The Ising ferromagnet in a field on a three-dimensional net with coordination 3, 4 and 7, from its Lee–Yang zeros

The infinite net has sites A, B and C in each cell (r₁,r₂,r₃). The bonds are A–B(−1,0,0), A–C, A–C(0,−1,0), B–B(0,0,1), B–C, C–C(0,1,0), C–C(0,1,−1) and their translates, where a bare letter means cell 0. Relative to all spins up, each bond of unlike spins has weight u = e^(−2βJ) = 3/5, and each down spin z = e^(−2βh) = 2/3. Bound p = lim (ln Z)/N per site.

Bounds are rounded outwards (lower ones down, upper ones up), and the table's gaps come from the printed numbers.

By Lee and Yang all zeros lie at z = e^(iθ), so p is the mean of g(x) = ½ ln(1/9 + (2/3)x) over x = 2 − 2cos θ in [0, 4], and g's derivatives alternate in sign. The cluster expansion p = Σ bₖzᵏ gives cₖ = ⟨cos kθ⟩ = −k bₖ, and then ⟨x⟩ = 2 − 2c₁, ⟨x²⟩ = 6 − 8c₁ + 2c₂, and so on.

A cell has one site of coordination 3, one site of coordination 4 and one site of coordination 7, seven bonds, one triangle and one four-ring. Expanding the density of down spins on Weitz's tree of self-avoiding walks gives, per cell of three sites:
3b₁ = u³ + u⁴ + u⁷, so c₁ ≈ −0.1245
3b₂ = u⁵ + (1/2)u⁶ − u⁷ + (1/2)u⁸ + u⁹ − 2u¹⁰ − u¹¹ + 2u¹² − (5/2)u¹⁴, so c₂ ≈ −0.05216
3b₃ = 2u⁷ − (11/3)u⁹ + 2u¹⁰ + 2u¹¹ − (20/3)u¹² + 4u¹³ + 9u¹⁴ − 14u¹⁵ − 9u¹⁶ + 16u¹⁷ + 5u¹⁸ − 16u¹⁹ + (31/3)u²¹, so c₃ ≈ −0.02950
3b₄ = u⁸ + 3u⁹ − (9/2)u¹⁰ − 9u¹¹ + (61/4)u¹² + 5u¹³ − (55/2)u¹⁴ + 25u¹⁵ + (85/4)u¹⁶ − 78u¹⁷ + (25/2)u¹⁸ + 109u¹⁹ − 87u²⁰ − 103u²¹ + (299/2)u²² + 79u²³ − 147u²⁴ − 31u²⁵ + 118u²⁶ − (209/4)u²⁸, so c₄ ≈ −0.01912
The next cₖ are about −0.0115, −0.0112, −0.0101, −0.00963.

For k = 0, 1, …, the moments mₖ = ⟨xᵏ⟩ begin 1, 175708/78125, then about 6.89193, 23.1690, 81.4601, 294.079. The means of (4 − x)xᵏ begin 136792/78125, then about 2.10432, 4.39872, 11.2158, 31.7611. These means, and the rules and series below, use the unrounded cₖ.

A Gauss, Radau or Lobatto rule replaces the spectrum by a few weighted nodes with the same moments up to order K, fixing none, one or both ends of x's range as nodes. The others are the roots of a polynomial that is orthogonal under the weight which vanishes at those ends. The rule integrates a Hermite interpolant of g, whose remainder has one sign, so rules with a node at 0 give lower bounds and the others upper bounds.
K = 1: Lobatto gives 0.4377 g(0) + 0.5623 g(4) ≈ −0.481 + 0.287, so p ≥ −0.194.
   Gauss gives g(2.249), so p ≤ 0.239.
K = 2: Radau gives 0.2661 g(0) + 0.73394 g(3.0644) ≈ −0.2923 + 0.2816, so p ≥ −0.011.
   Radau gives 0.6257 g(1.202) + 0.3743 g(4) ≈ −0.0287 + 0.1912, so p ≤ 0.163.
K = 3: Lobatto gives 0.18606 g(0) + 0.52716 g(2.090) + 0.28678 g(4) ≈ −0.2044 + 0.1077 + 0.1465, so p ≥ 0.049.
   Gauss, from the roots of x² − 4.182x + 2.514, gives 0.4421 g(0.7278) + 0.5579 g(3.454) ≈ −0.114 + 0.246, so p ≤ 0.132.
K = 4: Radau, from the roots of x² − 5.1043x + 5.3397, gives 0.1408 g(0) + 0.4036 g(1.469) + 0.4556 g(3.636) ≈ −0.155 + 0.017 + 0.212, so p ≥ 0.074.
   Radau, from the roots of x² − 3.171x + 1.299, gives 0.33563 g(0.4833) + 0.43493 g(2.688) + 0.22944 g(4) ≈ −0.140 + 0.140 + 0.117, so p ≤ 0.117.

Gaps are relative to the last row's midpoint, p ≈ 0.0990.
K | p ≥ | p ≤ | gap/p
5 | 0.086 | 0.110 | 24%
6 | 0.091 | 0.105 | 14%
7 | 0.0950 | 0.1025 | 7.6%
8 | 0.0967 | 0.1012 | 4.5%
These rules and 8 exact moments took 2 s. Up to K = 2 the lower rules don't beat the trivial p ≥ 0. The cluster expansion begins with about 0.08302 + 0.01159 + 0.002913 + 0.0009441 ≈ 0.09847. Over a range of z, until the bounds grow wide, K = 8 gives:
z | p ≥ | p ≤
1/10 | 0.012724 | 0.012725
1/4 | 0.032937 | 0.032939
1/2 | 0.07024 | 0.07061
2/3 | 0.0967 | 0.1012
3/4 | 0.108 | 0.121

The magnetization is M = ⟨(5/9)/(1/9 + (2/3)x)⟩. That function's derivatives have the opposite signs, so the K = 8 rules swap sides and give 0.721 ≤ M ≤ 0.797. Using only |cₖ| ≤ 1 beyond order 8 would leave a gap of 0.015 in p, 3.3 times the one in the row K = 8.